Exactly solvable pieces for the spin-1 Heisenberg model on a six-coordinated tetragonal net, J = (1, 1, 1)

Spins 1 sit on an infinite six-coordinated tetragonal net. Its 3D cell has four sites (A1 to A4), and A4(0,1,0) is A4 shifted by (0,1,0) cells. Each cell's twelve bonds form three symmetry classes:
class 1, J₁ = 1: A1–A3, A1–A4(0,1,0), A2–A3(−1,−1,−1), A2–A4 (making chains)
class 2, J₂ = 1: A1–A2, A1–A2(0,1,1), A3–A4, A3–A4(1,1,0) (making chains)
class 3, J₃ = 1: A1–A2(−1,0,0), A1–A2(0,0,1), A3–A4(1,0,0), A3–A4(0,0,−1) (making chains)
H = Σ J Sᵢ·Sⱼ counts each bond once, with ħ = 1. Bound the ground-state energy per site, e.

Decimal bounds are rounded outwards (lower ones down, upper ones up). Gaps and percentages come from the printed numbers.

Let cₖ be the mean of ⟨S·S⟩ over class k. The classes have 1, 1 and 1 bonds per site, so e = c₁ + c₂ + c₃. An operator inequality on a small piece, averaged over its symmetry copies, constrains c₁, c₂ and c₃ in any state. Minimizing e under such constraints gives a lower bound. A piece's sites are numbered as listed, and a sum of spins shares its letter with its quantum number.

Single bonds allow −2 ≤ c₁, c₂, c₃ ≤ 1, so e ≥ −6, with the optimum c = (−2, −2, −2).

Stars.
(a) On the six-arm star {A1, A2, A3, A2(−1,0,0), A2(0,0,1), A4(0,1,0), A2(0,1,1)}, K = S₂+…+S₇ and T = S₁+K give S₁·K = (1/2)T(T+1) − (1/2)K(K+1) − 1, with minimum −7 at (K, T) = (6, 5) (next −6 at (5, 4), then −5 at (4, 3)). Its bonds 1–3, 1–6 (class 1), 1–2, 1–7 (class 2) and 1–4, 1–5 (class 3) give 2c₁ + 2c₂ + 2c₃ ≥ −7, which the last optimum's −12 violates.
By (a), e = (1/2)(2c₁ + 2c₂ + 2c₃) ≥ −7/2, now at c = (−1, −1, −3/2).

Complete multipartite pieces.
(b) On the square {A1, A4, A2, A3} (opposite corners first), K = S₁+S₂, L = S₃+S₄ and T = K+L give K·L = (1/2)T(T+1) − (1/2)L(L+1) − (1/2)K(K+1), with minimum −6 at (K, L, T) = (2, 2, 0) (next −5 at (2, 2, 1)). Its bonds 1–4, 2–3 (class 1) and 1–3, 2–4 (class 2) give 2c₁ + 2c₂ ≥ −6, which the last optimum's −4 satisfies.
They gain nothing, as c = (−1, −1, −3/2) still satisfies the one inequality kept for these pieces.

Trial states give upper bounds.
Point the spins in a plane, with A1 at 0°, A2 at 180°, A3 at 105°, A4 at 285°, and turn them by 30°, 330° and 30° per cell along the three axes. Then c₁ = cos 105°, c₂ = cos 180° and c₃ = cos 150°, so e ≤ −2.1248.
Put A2 and A4 down and A1 and A3 up in every cell. Then 2 of 4, 4 of 4 and 4 of 4 bonds are antiparallel, so c = (0, −1, −1) and e ≤ −2.
On each antiparallel bond, with i up and j down, now apply exp(−2iθ SˣᵢSʸⱼ), and write s = sin θ, u = cos θ. These gates commute, and a partner of spin S shortens a site's mean spin by u^(2S). Summing 2S over a site's partners gives m = 10. With g = uᵐ⁻¹, a gated bond's ⟨S·S⟩ is multiplied by gᵢgⱼ + s(gᵢ + gⱼ), and any other's by u^(2S) for each partner that its ends don't share:
  c₁ = −(1/2)u¹⁸ + (1/2)u²⁰ − su⁹
  c₂ = −u¹⁸ − 2su⁹
  c₃ = −u¹⁸ − 2su⁹
At s = 0.13, c ≈ (−0.12765, −1.09859, −1.09859) and e ≤ −2.3248.

Each row keeps the pieces above it, except in the last column. Gaps run from the exact fractions above to the −2.3248 of the gated state, relative to its magnitude.
pieces added | inequalities kept for these pieces (the strongest for each left side) | e ≥ | gap | e ≥ from these and single bonds
single bonds | 6 | −6.0000 | 158% | −6.0000
stars | 16 | −3.5000 | 51% | −3.5000
complete multipartite pieces | 1 | −3.5000 | 51% | −5.0000
The last column also rests on:
  for complete multipartite pieces, e = c₃ + (1/2)(2c₁ + 2c₂) ≥ −2 − 3 = −5
Of the inequalities kept in all rows together, 15 aren't printed above, as no bound in the table needs them.

So −3.5000 ≤ e ≤ −2.3248. With e ≤ −2.3248, the inequalities above force c₃ ≤ 0.676.

Varying J₃ alone also uses:
  2c₁ + 2c₂ ≥ −5, from equal weights on the four-arm star {A1, A2, A3, A4(0,1,0), A2(0,1,1)}
  2c₂ + 2c₃ ≥ −5, from equal weights on the four-arm star {A1, A2, A2(−1,0,0), A2(0,0,1), A2(0,1,1)}
  2c₁ + 2c₃ ≥ −5, from equal weights on the four-arm star {A1, A3, A2(−1,0,0), A2(0,0,1), A4(0,1,0)}
The bound is then a broken line:
J₃ | optimal c | e ≥
0 to 1 | (−1, −3/2, −1) | −5/2 − J₃
1 to 2 | (−1, −1, −3/2) | −2 − (3/2)J₃